Choosing operators to bound an observable: 3 electrons in 4 orbitals of the cyanomethyl radical with its C1–H4 and C1–H5 bonds stretched to 2.05 Å

The cyanomethyl radical (C₂H₂N, SMILES [CH2]C#N, with its heavy atoms numbered from the left), with its C1–H4 and C1–H5 bonds stretched from 1.07 to 2.05 Å. We keep 3 electrons in 4 localized ROHF/cc-pVDZ orbitals of the doublet, and freeze the other 18. Filled in the mean field: 1 = σ(H4–C1–H5). Half filled: 2 = p(C1) − p(N). Empty: 3 = σ*(C1–H4), 4 = σ*(C1–H5).

Let a_p and b_p remove an up and a down electron from orbital p, and E_pq = a_p†a_q + b_p†b_q. Then H = Σ h_pq E_pq + ½ Σ (pq|rs) (E_pq E_rs − δ_qr E_ps) is defined by these rounded integrals, with h_pq = h_qp and (pq|rs) = (qp|rs) = (rs|pq). Any others are set to zero. That can drop small repulsion integrals, apart from their mean field, which we add to h. With that and the rounding, this H is only a model of the active space. Energies are in millihartree.
h11 = −1050, h22 = −1031, h33 = −893, h44 = −893, h13 = −89, h14 = 89, h34 = −13
(11|11) = 342, (11|22) = 309, (11|33) = 357, (11|44) = 357, (22|22) = 493, (22|33) = 354, (22|44) = 354, (33|33) = 496, (33|44) = 292, (44|44) = 496
(12|12) = 9, (13|13) = 104, (14|14) = 104, (23|23) = 17, (24|24) = 17, (34|34) = 27
(11|13) = 10, (11|14) = −10, (11|34) = −5, (22|13) = 84, (22|14) = −84, (22|34) = −51, (33|13) = −40, (33|14) = −85, (33|34) = −13, (44|13) = 85, (44|14) = 40, (44|34) = −13
(12|23) = 8, (12|24) = −8, (13|14) = 2, (13|34) = −34, (14|34) = 34

E₀ is the lowest energy of this finite-basis H for 3 electrons with total spin 1/2. ⟨H⟩ is linear in the moments γ_pq = ⟨E_pq⟩ and Γ(pq|rs) = ⟨E_pq E_rs⟩ − δ_qr γ_ps, the spin-free one- and two-electron reduced density matrices (RDMs). As H is real, we can take the state to be real, with γ_pq = γ_qp and Γ(pq|rs) = Γ(rs|pq) = Γ(qp|sr). Minimizing ⟨H⟩ over all values of the moments that meet a chosen set of necessary conditions is a semidefinite program, and gives a lower bound (the variational 2-RDM method, or bootstrap).

Our operators are the excitations E_pq, the triplet excitations M_pq = √6 b_p†a_q, the singlet pairs S_pq = b_q a_p + b_p a_q, the triplet pairs T_pq = √6 a_q a_p, the hole pairs S† and T†, and c_p = √2 a_p and c†. The square roots only clear fractions. Averaging a state over all directions of its spin leaves γ and Γ unchanged, so we always do so, for trial states too. Then γ and Γ determine the averages of our operators' products. Normal ordering gives
⟨E_pq†E_rs⟩ = δ_pr γ_qs + Γ(qp|rs)
⟨M_pq†M_rs⟩ = 3δ_pr γ_qs − Γ(qp|rs) − 2Γ(qs|rp)
⟨S_pq†S_rs⟩ = Γ(pr|qs) + Γ(ps|qr)
⟨T_pq†T_rs⟩ = Γ(pr|qs) − Γ(ps|qr)
For holes, add 2δ_pq w_rs + 2δ_rs w_pq − δ_ps w_rq − δ_rq w_ps to each Γ(pq|rs), where w = δ − γ.

The N-representability conditions that we impose are:
- Sum rules, two for the number of electrons and one for the total spin: Σ γ_pp = 3, Σ_r Γ(pq|rr) = 2γ_pq and Σ Γ(pq|qp) = 0.
- Box bounds: 0 ≤ γ_pp ≤ 2, 0 ≤ Γ(pp|qq) ≤ 4, and any other γ is within ±1 and Γ within ±2.
- ⟨A†A⟩ ≥ 0 for each single operator A above.
- The square O†O has ⟨O†O⟩ ≥ 0 for every real combination O of the operators in a chosen basis, so that their moment matrix ⟨A†B⟩ is positive semidefinite. It has a block for each type of operator, and the constant 1 counts as type E. Complete blocks give the P (S, T), Q (S†, T†) and G (E, M) conditions.

This H is small enough to diagonalize, so we do that first. To make a trial state, we take the main kets of the exact lowest state, and optimize and round their amplitudes. This trial state, which we don't normalize, gives an upper bound. In its kets, pq creates the singlet pair a_p†b_q† + a_q†b_p†, pp creates a_p†b_p†, and a lone p creates a_p†.
ψ = 20|11 2⟩ − 4|33 2⟩ − 4|44 2⟩ − 2|34 2⟩ + |23 1⟩ − |24 1⟩
Its energy is U ≈ −2221.239, and its correlation energy, counted from its first ket, is 41. The orbitals hold 1.81, 1.00, 0.09 and 0.09 electrons, each rounded separately. By the gap we mean U minus the lower bound, and by a gain or loss a rise or fall of the lower bound. We also solve with complete blocks beforehand, and use that bound and E₀ to judge our progress and decide when to stop.

We want to bound X = γ44 in the lowest state with this number and spin. It is the number of electrons in orbital 4, and is 0.095 in ψ. That lowest state has ⟨H⟩ ≤ U, so we add that to the conditions, and find the least and the greatest X that they allow. We start from an empty basis, and add 18 operators by a greedy search for the energy's bound. That gives this basis:
Block M: all but M12, M21, M23, M24, M32 and M42
Block S: all but S12, S23, S24 and S34
Block T: T23, T24

We first find the interval that complete blocks allow, so that we can stop if ours gets nearly as narrow. At each step we look for single operators or groups of up to three that would rule out the solution at either end, and shortlist them by cheap estimates that use ψ. We try each candidate by solving for both ends again, and keep the one that narrows the interval most per operator. Those that we show or work through are picked afterwards: the winner, the best for each end and for the energy, and a sample that favours the better ones. We give each with the lowest eigenvalue that its block would have at each end's solution, and with what it would gain for the energy's own lower bound. The ends are rounded outwards, and their rises and falls follow from the rounded ends. Choices are made before rounding, and ties or very near ties are broken arbitrarily. Gains, losses and computed bounds follow from the rounded gaps, so a very small gain or loss shows as zero. Moments, matrix entries, weights and other diagnostics are each rounded from unrounded values, so they can disagree in the last digits, or show as zero when small. Numbers are computed in floating point unless they are called proved. Proved bounds are also rounded outwards, and the proof rounds U up. By the minimizer we mean the optimal moments, taken near their analytic centre if they aren't unique.

Step 1. Now 0.010 ≤ X ≤ 1.234, and the gap is 49.1. We try 10 candidates, and show 7.
The solution with the greatest X has γ22 = 0.03 (1.00 in ψ), Γ(14|22) = 0.93 (0.04 in ψ; coefficient −168 in ⟨H⟩, counting every term with this moment), Γ(11|22) = 0.05, Γ(12|21) = −0.01, Γ(12|24) = −0.44, Γ(22|44) = 0.00 and Γ(24|42) = 0.00. For O = M12 + M42,
⟨O†O⟩ = [3γ22 − 2Γ(11|22) − Γ(12|21)] + [3γ22 − 2Γ(22|44) − Γ(24|42)] − 2[Γ(12|24) + 2Γ(14|22)] = 0.00 + 0.09 − 2.84 = −2.75, against 2.9 in ψ.
add | eigenvalue at the least X | at the greatest | rise of the least X | fall of the greatest | gain for the energy
E22, E41, E43 | 0.18 | −1.0 | 0.000 | 0.341 | 5.5
M12, M32 | −0.20 | −0.77 | 0.003 | 0.063 | 7.9
M12, M42 | −0.00081 | −1.4 | 0.000 | 0.169 | 7.9
S12, S23, S24 | −0.14 | −0.57 | 0.003 | 0.201 | 18.1
S34 | −0.026 | −0.21 | 0.003 | 0.077 | 3.8
S11†, S13†, S33† | −0.33 | 0.35 | 0.009 | 0.000 | 0.0
T12 | −0.0021 | −1.6 | 0.000 | 0.293 | 10.6
We keep T12, which takes a triplet pair from σ(H4–C1–H5) and p(C1) − p(N).

Step 2. Now 0.010 ≤ X ≤ 0.941, and the gap is 38.5. We try 8 candidates.
The solution with the greatest X has Γ(14|43) = −0.63 (0.00 in ψ; coefficient 68 in ⟨H⟩) and Γ(14|41) = −0.68 (0.00 in ψ; coefficient 104 in ⟨H⟩). For A = S34, B = S13 and C = S14,
⟨A†A⟩ = Γ(33|44) + Γ(34|43) = 0.26
⟨A†B⟩ = Γ(13|34) + Γ(14|33) = 0.11, ⟨B†B⟩ = Γ(11|33) + Γ(13|31) = 0.03
⟨A†C⟩ = Γ(13|44) + Γ(14|43) = −0.43, ⟨B†C⟩ = Γ(11|34) + Γ(13|41) = 0.11, ⟨C†C⟩ = Γ(11|44) + Γ(14|41) = 0.41
So O = A − 0.9B + 0.9C has ⟨O†O⟩ = −0.53, against 0.011 in ψ.
add | at the least | at the greatest | rise | fall | energy
E14, E22, E34 | −0.0044 | −0.37 | 0.000 | 0.118 | 5.6
M12, M32 | −0.19 | −0.14 | 0.003 | 0.012 | 5.2
M12, M42 | −0.00082 | −0.71 | 0.000 | 0.068 | 5.2
S12, S23, S24 | −0.14 | −0.59 | 0.004 | 0.271 | 18.1
S12, S24 | −0.00020 | −0.48 | 0.000 | 0.111 | 2.8
S34 | −0.025 | −0.24 | 0.004 | 0.136 | 5.5
S11†, S13†, S33† | −0.33 | 0.26 | 0.009 | 0.000 | 0.0
S11†, S33† | −0.18 | 0.48 | 0.004 | 0.000 | 0.0
We keep S34, which takes a singlet pair from σ*(C1–H4) and σ*(C1–H5).

Step 3. Now 0.014 ≤ X ≤ 0.805, and the gap is 33.0. We try 19 candidates, and show 9.
The solution with the least X has Γ(13|22) = −0.28 (−0.04 in ψ; coefficient 168 in ⟨H⟩), Γ(12|23) = −0.17 (−0.05 in ψ; coefficient 16 in ⟨H⟩), Γ(11|22) = 1.89, Γ(12|21) = −0.77, Γ(22|33) = 0.11 and Γ(23|32) = −0.03. For O = S23 + 0.4 S12,
⟨O†O⟩ = [Γ(22|33) + Γ(23|32)] + 0.16[Γ(11|22) + Γ(12|21)] + 0.8[Γ(12|23) + Γ(13|22)] = 0.080 + 0.179 − 0.360 = −0.101, against 0.12 in ψ.
add | at the least | at the greatest | rise | fall | energy
E11, E13, E22 | −0.13 | −0.018 | 0.003 | 0.001 | 6.1
E11, E22 | −0.038 | 0.21 | 0.000 | 0.000 | 0.0
E14, E22 | 0.012 | −0.27 | 0.000 | 0.045 | 0.0
E14, E22, E41 | 0.0031 | −0.61 | 0.000 | 0.113 | 1.5
M12, M42 | −0.0010 | −0.84 | 0.000 | 0.082 | 2.9
S12, S23 | −0.089 | −0.044 | 0.000 | 0.006 | 2.1
S12, S23, S24 | −0.12 | −0.62 | 0.001 | 0.304 | 16.5
S11†, S13†, S33† | −0.31 | 0.22 | 0.009 | 0.000 | 0.2
S11†, S14†, S44† | −0.016 | −0.66 | 0.000 | 0.079 | 0.2
We keep S12, S23 and S24.

Step 4. Now 0.015 ≤ X ≤ 0.501, and the gap is 16.45. We try 18 candidates, and show 10.
The solution with the least X has Γ(11|11) = 1.65 (1.80 in ψ) and γ13 = −0.11 (−0.04 in ψ; coefficient −178 in ⟨H⟩). For A = S11†, B = S13† and C = S33†,
⟨A†A⟩ = 4 − 4γ11 + 2Γ(11|11) = 0
⟨A†B⟩ = −2γ13 + 2Γ(11|13) = 0.12, ⟨B†B⟩ = 2 − γ11 − γ33 + Γ(11|33) + Γ(13|31) = 0.05
⟨A†C⟩ = 2Γ(13|13) = −0.75, ⟨B†C⟩ = −2γ13 + 2Γ(13|33) = 0.30, ⟨C†C⟩ = 4 − 4γ33 + 2Γ(33|33) = 3.62
So O = A − 0.6B + 0.2C has ⟨O†O⟩ = −0.35, against 0.24 in ψ.
add | at the least | at the greatest | rise | fall | energy
E11, E13, E22 | −0.10 | −0.10 | 0.005 | 0.010 | 4.18
E11, E14, E22 | −0.052 | −0.18 | 0.003 | 0.035 | 4.18
E11, E22 | −0.034 | 0.19 | 0.001 | 0.000 | 0.71
E14, E22, E41 | 0.0033 | −0.30 | 0.000 | 0.091 | 0.06
E14, E41 | 0.0051 | −0.10 | 0.000 | 0.025 | 0.00
M12, M42 | −0.0025 | −0.20 | 0.000 | 0.015 | 1.03
S11†, S13†, S33† | −0.26 | 0.028 | 0.011 | 0.000 | 1.37
S11†, S22†, S33† | −0.18 | 0.052 | 0.008 | 0.000 | 0.19
S11†, S33† | −0.15 | 0.052 | 0.008 | 0.000 | 0.18
T13, T14 | −0.0017 | −0.15 | 0.001 | 0.007 | 1.11
We keep E14, E22 and E41.

Step 5. Now 0.015 ≤ X ≤ 0.410, and the gap is 16.39. We try 15 candidates, and show 7.
The solution with the greatest X has Γ(11|34) = 0.29 (0.00 in ψ; coefficient −10 in ⟨H⟩), Γ(13|41) = −0.25 (0.00 in ψ; coefficient 4 in ⟨H⟩), Γ(11|33) = 0.09, Γ(11|44) = 0.43, Γ(13|31) = −0.07 and Γ(14|41) = −0.21. For O = T13 − 0.6 T14,
⟨O†O⟩ = [Γ(11|33) − Γ(13|31)] + 0.36[Γ(11|44) − Γ(14|41)] − 1.2[Γ(11|34) − Γ(13|41)] = 0.16 + 0.23 − 0.65 = −0.26, against 0.017 in ψ.
add | at the least | at the greatest | rise | fall | energy
1 | −0.025 | −0.081 | 0.002 | 0.032 | 4.12
E11 | −0.058 | −0.15 | 0.003 | 0.051 | 6.67
E11, E13, E31 | −0.17 | −0.24 | 0.018 | 0.145 | 11.22
E13 | −0.00048 | −0.022 | 0.000 | 0.002 | 0.22
S11†, S14†, S44† | −0.021 | −0.18 | 0.001 | 0.020 | 1.53
S11†, S33† | −0.15 | 0.088 | 0.008 | 0.000 | 0.18
T13, T14 | −0.0017 | −0.19 | 0.001 | 0.013 | 1.23
We keep E11, which counts the electrons in σ(H4–C1–H5).

Step 6. Now 0.018 ≤ X ≤ 0.359, and the gap is 9.72. We try 14 candidates, and show 8.
The solution with the greatest X has Γ(13|22) = −0.24 (−0.04 in ψ; coefficient 168 in ⟨H⟩), Γ(13|31) = −0.14 (0.00 in ψ; coefficient 104 in ⟨H⟩), γ11 = 1.71, γ22 = 0.71, γ33 = 0.23, Γ(13|13) = −0.37 and Γ(22|22) = 0.00. For O = E13 + 0.4 E22 + 0.3 E31,
⟨O†O⟩ = [γ33 + Γ(13|31)] + 0.16[γ22 + Γ(22|22)] + 0.09[γ11 + Γ(13|31)] + 1.04Γ(13|22) + 0.6Γ(13|13) = 0.090 + 0.114 + 0.141 − 0.250 − 0.222 = −0.127, against 0.16 in ψ.
add | at the least | at the greatest | rise | fall | energy
E13 | −0.076 | −0.10 | 0.005 | 0.022 | 1.26
E13, E31 | −0.15 | −0.23 | 0.015 | 0.094 | 4.55
E31 | −0.0069 | −0.0032 | 0.000 | 0.002 | 0.02
E33 | −0.00075 | −0.017 | 0.000 | 0.009 | 0.17
E44 | −0.00039 | −0.0011 | 0.000 | 0.001 | 0.01
S11†, S13†, S33† | −0.25 | −0.10 | 0.009 | 0.013 | 0.90
S11†, S33† | −0.15 | 0.12 | 0.007 | 0.000 | 0.00
T13, T14, T34 | −0.0061 | −0.27 | 0.001 | 0.052 | 0.64
We keep E13 and E31.

Step 7. Now 0.033 ≤ X ≤ 0.265, and the gap is 5.17. We try 12 candidates, and show 6.
The solution with the least X has Γ(14|33) = −0.007 (0.005 in ψ; coefficient −170 in ⟨H⟩) and Γ(13|34) = 0.014 (0.005 in ψ; coefficient −68 in ⟨H⟩). For A = T13 and B = T34,
⟨A†A⟩ = Γ(11|33) − Γ(13|31) = 0.0158
⟨A†B⟩ = Γ(13|34) − Γ(14|33) = 0.02069, ⟨B†B⟩ = Γ(33|44) − Γ(34|43) = 0.0254
So O = A − 0.8B has ⟨O†O⟩ = −0.0010, against 0.0068 in ψ.
add | at the least | at the greatest | rise | fall | energy
1 | −0.0078 | −0.0022 | 0.004 | 0.001 | 0.61
E33 | −0.010 | −0.0027 | 0.005 | 0.002 | 0.45
E34 | −0.0066 | −0.018 | 0.003 | 0.010 | 0.60
E43 | −0.0039 | −0.014 | 0.002 | 0.012 | 0.60
S11†, S22†, S33† | −0.018 | 0.25 | 0.000 | 0.000 | 0.00
T13, T34 | −0.00062 | 0 | 0.000 | 0.000 | 0.00
We keep E43, which moves an electron from σ*(C1–H4) to σ*(C1–H5).

Step 8. Now 0.035 ≤ X ≤ 0.253, and the gap is 4.57. We try 10 candidates, and show 7.
The solution with the least X has γ11 = 1.89 (1.81 in ψ) and Γ(12|12) = −0.04 (0.00 in ψ; coefficient 9 in ⟨H⟩). For A = S22†, B = S11† and C = S33†,
⟨A†A⟩ = 4 − 4γ22 + 2Γ(22|22) = 0.053
⟨A†B⟩ = 2Γ(12|12) = −0.078, ⟨B†B⟩ = 4 − 4γ11 + 2Γ(11|11) = 0.216
⟨A†C⟩ = 2Γ(23|23) = 0.014, ⟨B†C⟩ = 2Γ(13|13) = −0.743, ⟨C†C⟩ = 4 − 4γ33 + 2Γ(33|33) = 3.79
So O = A + 0.9B + 0.2C has ⟨O†O⟩ = −0.023, against 0.18 in ψ.
add | at the least | at the greatest | rise | fall | energy
1 | −0.0060 | −0.0013 | 0.003 | 0.000 | 0.14
1, E33, E34 | −0.0090 | −0.015 | 0.004 | 0.019 | 0.36
E33 | −0.0087 | −0.0037 | 0.004 | 0.003 | 0.18
E33, E34, E44 | −0.0091 | −0.021 | 0.004 | 0.019 | 0.36
E44 | −0.00084 | −0.00014 | 0.000 | 0.000 | 0.03
S11†, S22†, S33† | −0.013 | 0.23 | 0.000 | 0.000 | 0.00
T14, T34 | −0.0033 | 0 | 0.000 | 0.000 | 0.00
We keep the constant, E33 and E34.

Step 9. Now 0.039 ≤ X ≤ 0.234, and the gap is 4.21. We try 3 candidates.
The solution with the least X has γ11 = 1.89 (1.81 in ψ) and Γ(12|12) = −0.04 (0.00 in ψ; coefficient 9 in ⟨H⟩). For A = S11†, B = S22† and C = S33†,
⟨A†A⟩ = 4 − 4γ11 + 2Γ(11|11) = 0.206
⟨A†B⟩ = 2Γ(12|12) = −0.089, ⟨B†B⟩ = 4 − 4γ22 + 2Γ(22|22) = 0.079
⟨A†C⟩ = 2Γ(13|13) = −0.715, ⟨B†C⟩ = 2Γ(23|23) = 0.015, ⟨C†C⟩ = 4 − 4γ33 + 2Γ(33|33) = 3.81
So O = A + B + 0.2C has ⟨O†O⟩ = −0.021, against 0.22 in ψ.
add | at the least | at the greatest | rise | fall | energy
S11†, S22†, S33† | −0.011 | 0.23 | 0.000 | 0.000 | 0.00
T13, T14 | −0.00062 | −0.063 | 0.000 | 0.012 | 0.18
T13, T14, T34 | −0.00091 | −0.064 | 0.000 | 0.012 | 0.18
We keep T13 and T14.

We have added 17 operators. We stop here, because our limited search finds no candidate that gains much per operator, though a wider one might. A greedy search for the energy's bound, in which we allow larger groups, would have added the same ones.
basis | least X | greatest X | energy's gap
chosen for X | 0.039 | 0.222 | 4.03
complete | 0.040 | 0.208 | 3.67

For a proof, we bound H + fX from below with our basis, where 1/|f| is about the multiplier of the energy condition at each end. The certificates, rounded to rational numbers and verified in exact arithmetic, prove that in every state with this number and spin:
⟨H⟩ + 150X ≥ −2215.28, so ⟨H⟩ ≤ −2221.23 gives X ≥ 0.039.
⟨H⟩ − 60X ≥ −2234.56, so ⟨H⟩ ≤ −2221.23 gives X ≤ 0.223.
So we have proved 0.039 ≤ X ≤ 0.223 in the lowest state of this H with this number and spin. The exact state from our earlier diagonalization has X ≈ 0.087.